The anatomy of a DQG certificate for thionyl chloride (SOCl₂), (4e, 4o)

The model geometry is Cs, with these bond lengths in Å: each S–Cl 2.12; S–O 1.45. Angles: Cl1–S–Cl2 97°, Cl1–S–O 108°. H is the Coulomb Hamiltonian of 4 electrons in the 4 natural orbitals of a ¹A′ CASSCF/cc-pVDZ solution, with 27 inner orbitals (17 a′, 10 a″) kept full. This finite model is defined by its integrals in double precision, and its lower bounds say nothing about the continuum.

Orbitals (Cs labels; main atomic weights):
1 (a′): mixed; O 2p 74%, S 3p 14%
2 (a″): π(S–O); O 2p 82%, S 3p 9%
3 (a″): mixed; S 3p 38%, O 2p 15%, non-valence 30%
4 (a′): σ*(S–O); S 3p 26%, O 2p 21%, S 3s 13%, non-valence 24%

The determinant Φ with occupations |2200⟩ lies at −1391.3156 hartree. E is H's lowest singlet eigenvalue, in millihartree (mEh) from there, and −E will be called the correlation energy. Which spin and symmetry blocks of the D, Q and G conditions carry the lower bound, and which squares hold its slack?

Energy bounds are rounded outwards (lower ones down, upper ones up). The gaps and percentages that follow come from the printed numbers, except the channels' shares in Φ and Ψ, which are rounded to add up to 100%.

⟨H⟩ is linear in the one- and two-electron density matrices (the moments), so its minimum under conditions that every state obeys is a lower bound, here certified in interval arithmetic. The minimizing moments are called the optimum. With annihilators a, occupations n = a†a and their total N, ⟨B†B⟩ ≥ 0 for any linear combination B of monomials aa (D), a†a† (Q) or a†a (G). For aaa (T1) or a†aa (T2), the three-electron terms cancel in ⟨B†B + BB†⟩ ≥ 0. T2′ is ⟨B†B + CC†⟩ ≥ 0, where C is of type a†aa and B adds single annihilators to it. The moments are spin-invariant, and obey the sum rules ⟨X(N − 4)⟩ = ⟨XS_z⟩ = 0 for X = 1 or a†a. So the 4 electrons form 3 singlet and 3 triplet pairs, as do the 4 holes. The singlet operators are P(p,q) = (a_p↑a_q↓ + a_q↑a_p↓)/√2, P(p,p) = a_p↑a_p↓ and C(p,q) = (a†_p↑a_q↑ + a†_p↓a_q↓)/√2, and the triplets are represented by R(p,q) = a_p↑a_q↑ and M(p,q) = a†_p↑a_q↓. Each condition thus splits into a singlet and a triplet channel, which are matrices with a row for each operator.

Full CI (12 ¹A′ functions) gives a state Ψ with the leading weights |2200⟩ 0.966, |1111⟩ 0.014, |2020⟩ 0.011, |0202⟩ 0.0079, |0022⟩ 0.00041, |2002⟩ 0.00025 and occupations 1.969, 1.963, 0.037, 0.031. Ψ proves E ≤ −63.718 and is numerically exact, so a lower bound's gap to that is its own slack. DQG gives E ≥ −64.970 in 0.07 s, a gap of 1.252 mEh, or 2.0% of the correlation energy.

The multipliers found write H − L = Σ w B†B, with L the bound and w ≥ 0 in mEh, up to the sum rules and the spin average. So in Φ the squares add up to −L = 64.97 mEh. These are the largest, with the leading terms of each normalized B (all such details are uncertified).
block | terms of B that annihilate Φ | its other terms | w | ⟨B†B⟩ in Φ | product
G singlet A′ | 0.77 C(1,4) − 0.60 C(2,3) + … | −0.16 C(3,2) + 0.14 C(4,1) + … | 1146 | 0.044 | 50.4
G triplet A′ | 0.73 M(1,4) − 0.66 M(2,3) + … | 0.09 M(3,2) − 0.08 M(4,1) | 516 | 0.014 | 7.22
Q singlet A′ | 0.75 P†(1,1) + 0.64 P†(2,2) + … | 0.08 P†(4,4) + 0.08 P†(3,3) | 243 | 0.013 | 3.16
D singlet A′ | 0.77 P(4,4) + 0.63 P(3,3) + … | 0.08 P(2,2) + 0.08 P(1,1) | 241 | 0.013 | 3.13
That is about all of the sum.

In Ψ they add up to the gap, and the bound would be exact if every B annihilated Ψ. These are the largest there.
block | terms of B that annihilate Φ | its other terms | w | ⟨B†B⟩ in Ψ | product
G singlet A′ | 0.77 C(1,4) − 0.60 C(2,3) + … | −0.16 C(3,2) + 0.14 C(4,1) + … | 1146 | 0.00060 | 0.688
G singlet A′ | 0.78 C(2,3) + 0.62 C(1,4) + … | −0.04 C(4,1) − 0.02 C(2,2) + 0.02 C(1,1) + … | 414 | 0.00045 | 0.186
G singlet A″ | 0.70 C(2,4) − 0.69 C(1,3) − 0.13 C(4,3) + … | 0.01 C(3,1) − 0.01 C(4,2) | 433 | 0.00041 | 0.178
G triplet A′ | 0.73 M(1,4) − 0.66 M(2,3) + … | 0.09 M(3,2) − 0.08 M(4,1) | 516 | 0.000077 | 0.0397
That is 87% of the sum.

Each channel's share of those two sums, over all its squares before rounding, and the bound without it:
channel | rows | in Φ | in Ψ | E ≥ without it | factor on the gap
D singlet | 10 | 5% | 2% | −66.22 | ×2.00
D triplet | 6 | < 1% | < 1% | −64.970 | ×1.00
Q singlet | 10 | 5% | 2% | −66.29 | ×2.05
Q triplet | 6 | < 1% | < 1% | −64.970 | ×1.00
G singlet | 16 | 79% | 90% | −223.3 | ×127
G triplet | 16 | 11% | 6% | −66.68 | ×2.37

Without the G singlet, the optimum violates G, for example on orbitals 1 [mixed], 2 [π(S–O)], 3 [mixed] and 4 [σ*(S–O)]. Take B₁ = a†₄↓a₁↓, B₂ = a†₃↑a₂↑ and B₃ = a†₁↑a₄↑.
rounded mean of | Ψ | optimum
B₁†B₁ = n₁↓(1−n₄↓) = n₁↓ − n₁↓n₄↓ | 0.984 | 0.934
B₂†B₂ = n₂↑(1−n₃↑) = n₂↑ − n₂↑n₃↑ | 0.981 | 0.933
B₃†B₃ = (1−n₁↑)n₄↑ = n₄↑ − n₁↑n₄↑ | 0.015 | 0.066
B₁†B₂ = a†₁↓a₄↓a†₃↑a₂↑ = −a†₁↓a†₃↑a₄↓a₂↑ | −0.009 | 0.000
B₁†B₃ = a†₁↓a₄↓a†₁↑a₄↑ = a†₁↑a†₁↓a₄↓a₄↑ | −0.090 | −0.249
B₂†B₃ = a†₂↑a₃↑a†₁↑a₄↑ = −a†₁↑a†₂↑a₄↑a₃↑ | 0.049 | 0.249
For B = B₁ − B₂ + 3B₃, the last column gives ⟨B†B⟩ = 0.934 + 0.933 + 9×0.066 − 2×0.000 − 6×0.249 − 6×0.249 = −0.527, against 1.284 in Ψ.

Without the G triplet, the optimum violates G, for example on orbitals 1 [mixed], 2 [π(S–O)], 3 [mixed] and 4 [σ*(S–O)]. Take B₁ = a†₄↑a₁↓, B₂ = a†₃↑a₂↓ and B₃ = a†₁↑a₄↓.
rounded mean of | Ψ | optimum
B₁†B₁ = n₁↓(1−n₄↑) = n₁↓ − n₁↓n₄↑ | 0.9774 | 0.9774
B₂†B₂ = n₂↓(1−n₃↑) = n₂↓ − n₂↓n₃↑ | 0.9747 | 0.9744
B₃†B₃ = (1−n₁↑)n₄↓ = n₄↓ − n₁↑n₄↓ | 0.0086 | 0.0112
B₁†B₂ = a†₁↓a₄↑a†₃↑a₂↓ = −a†₁↓a†₃↑a₄↑a₂↓ | −0.0033 | −0.0035
B₁†B₃ = a†₁↓a₄↑a†₁↑a₄↓ = −a†₁↑a†₁↓a₄↓a₄↑ | 0.0895 | 0.1045
B₂†B₃ = a†₂↓a₃↑a†₁↑a₄↓ = −a†₁↑a†₂↓a₄↓a₃↑ | −0.0173 | −0.0342
For B = 2B₁ − B₂ − 18B₃, the last column gives ⟨B†B⟩ = 4×0.9774 + 0.9744 + 324×0.0112 + 4×0.0035 − 72×0.1045 − 36×0.0342 = −0.2284, against 0.6171 in Ψ.

Without the Q singlet, the optimum violates Q, for example on orbitals 1 [mixed] and 4 [σ*(S–O)]. Take B₁ = a†₄↑a†₄↓ and B₂ = a†₁↑a†₁↓.
rounded mean of | Ψ | optimum
B₁†B₁ = (1−n₄↑)(1−n₄↓) = 1 − n₄↑ − n₄↓ + n₄↑n₄↓ | 0.9773 | 0.9770
B₂†B₂ = (1−n₁↑)(1−n₁↓) = 1 − n₁↑ − n₁↓ + n₁↑n₁↓ | 0.0085 | 0.0085
B₁†B₂ = a₄↓a₄↑a†₁↑a†₁↓ = a†₁↑a†₁↓a₄↓a₄↑ | −0.0895 | −0.0996
In the last column the cross term's size exceeds the Cauchy–Schwarz limit √(0.9770×0.0085) = 0.0911. For B = B₁ + 8B₂, ⟨B†B⟩ = 0.9770 + 64×0.0085 − 16×0.0996 = −0.0726, against 0.0893 in Ψ.

Without the D singlet, the optimum violates D, for example on orbitals 1 [mixed] and 4 [σ*(S–O)]. Take B₁ = a₁↓a₁↑ and B₂ = a₄↓a₄↑.
rounded mean of | Ψ | optimum
B₁†B₁ = n₁↑n₁↓ | 0.9774 | 0.9770
B₂†B₂ = n₄↑n₄↓ | 0.0086 | 0.0086
B₁†B₂ = a†₁↑a†₁↓a₄↓a₄↑ | −0.0895 | −0.1000
In the last column the cross term's size exceeds the Cauchy–Schwarz limit √(0.9770×0.0086) = 0.0917. For B = B₁ + 8B₂, ⟨B†B⟩ = 0.9770 + 64×0.0086 − 16×0.1000 = −0.0726, against 0.0958 in Ψ.

Dropping a single symmetry block of G gives these lower bounds, and factors on the gap.
symmetry | rows | singlet | triplet
A′ | 8 | −223.3 (×127) | −66.68 (×2.37)
A″ | 8 | −69.68 (×4.76) | −65.029 (×1.05)

Adding three-index channels to DQG, one at a time:
added | rows | E ≥ | gap closed | seconds
T1 doublet | 20 | −64.662 | 25% | 0.09
T1 quartet | 4 | −64.970 | 0% | 0.06
T2′ doublet | 68 | −63.987 | 79% | 0.1
T2′ quartet | 24 | −64.662 | 25% | 0.07
all four | 116 | −63.986 | 79% | 0.2